Rydberg blockade on a 21-site patch of the maple-leaf lattice, at detuning Δ = 3

21 atoms sit on a triangular grid of spacing 1 (dots are empty):
   1   2   .   3   4
 .   5   6   7   8   9
  10  11  12  13   .
14  15   .  16  17   .
  18  19  20  21   .
A radius of 1.9 blockades 69 pairs. No such pair may be doubly excited. In units of half the Rabi frequency, H = −Σ σˣᵢ − Δk on the allowed configurations, where k counts excited atoms and Δ = 3. Bound the lowest energy E₀.

Bounds, including those on Hψ/ψ, ⟨k⟩ and the cliques' levels, are rounded outwards (lower ones down, upper ones up). Widths come from the printed bounds.

Keeping the blockade only inside the cliques {1,5,10}, {2,6,7,11}, {3,4,8,9}, {12,13}, {14,15,18,19}, {16,17,20,21} enlarges the space, which can only lower the energy. Each clique is then a superatom whose drive grows as √size, with lowest level −(3 + √(9 + 4×4))/2 = −4, −(3 + √(9 + 4×3))/2 > −3.792 and −(3 + √(9 + 4×2))/2 > −3.562, so E₀ ≥ −4×4 − 3.792 − 3.562 = −23.354.

Off-diagonal elements are ≤ 0, so E₀ ≥ min Hψ/ψ for any ψ > 0 (Barta). The N(k) configurations with k excitations leave at most F(k) atoms free to be excited. Take ψ = 1.11ᵏ. Then Hψ/ψ (last column) is lowest for an excited set that leaves the most free:
k | N | such a set | its free atoms | F | −k/1.11 − 3k − 1.11F ≥
0 | 1 | {} | {1…21} | 21 | −23.31
1 | 21 | {1} | {3,4,7,8,9,11…21} | 16 | −21.67
2 | 141 | {1,18} | {3,4,7,8,9,11,12,13,16,17,20,21} | 12 | −21.13
3 | 369 | {1,11,18} | {3,4,8,9,13,17,20,21} | 8 | −20.59
4 | 356 | {1,11,18,20} | {3,4,8,9,13} | 5 | −21.16
5 | 78 | {2,10,12,19,21} | {3,4,9} | 3 | −22.84
6 | 4 | {1,4,11,13,18,20} | {} | 0 | −23.41
So this ψ gives E₀ ≥ −23.41. From above, ψ = 8.4ᵏ weights the rows by N×70.56ᵏ, mostly k = 4 (1.4%), k = 5 (21.3%) and k = 6 (77.2%). The unrounded weights give ⟨k⟩ ≥ 5.758, so E₀ ≤ −(3 + 2/8.4)⟨k⟩ ≤ −18.64.

Now let ψ be any function of k. Barta gives E₀ ≥ −22.42 if every ratio r(k) = ψ(k+1)/ψ(k) has F(k)r(k) ≤ 22.42 − 3k − k/r(k−1). Rounding each down:
  r(0) = 22.42/21 → 1.067
  r(1) = (22.42 − 3 − 1/1.067)/16 → 1.155
  r(2) = (22.42 − 6 − 2/1.155)/12 → 1.224
  r(3) = (22.42 − 9 − 3/1.224)/8 → 1.371
  r(4) = (22.42 − 12 − 4/1.371)/5 → 1.5
  r(5) = (22.42 − 15 − 5/1.5)/3 → 1.362
and finally 22.42 − 18 − 6/1.362 ≈ 0.015 ≥ 0. This is a tridiagonal eigenproblem with squared off-diagonals (k+1)F(k) = 21, 32, 36, 32, 25, 18. Rayleigh's upper bound replaces F(k) by its mean (k+1)N(k+1)/N(k), giving 21, 2²×141/21 ≈ 26.9, 3²×369/141 ≈ 23.6, 4²×356/369 ≈ 15.4, 5²×78/356 ≈ 5.48, 6²×4/78 ≈ 1.85.

Barta's and Rayleigh's bounds, each optimized separately, with parameters counted after symmetry and widths relative to the 2.3197 that driving provably gains below −18:
  ψ(k), from the two tridiagonal eigenvalues (6 parameters): [−22.4139, −18.7231], 159%
  a factor per excited atom (21 parameters, 0.1 s): [−22.2474, −20.3188], 83%
  × a function of k (26 parameters, 0.1 s): [−21.0713, −20.3190], 32%
  × a factor per free atom (47 parameters, 0.4 s): [−20.3657, −20.3196], 2.0%
  eigenvector (all 970 configurations): [−20.3198, −20.3197]

Eigenvectors also give E₀ ≥ −18.9827 at Δ = 2.75 and −21.6759 at 3.25. By concavity in Δ, the ground state's ⟨k⟩ lies between 4(20.3197 − 18.9827) = 5.348 and 4(21.6759 − 20.3197) = 5.4248. So a measurement finds one of the 4 maximum independent sets with probability ≥ ⟨k⟩ − 5 ≥ 0.348 (numerically 0.52).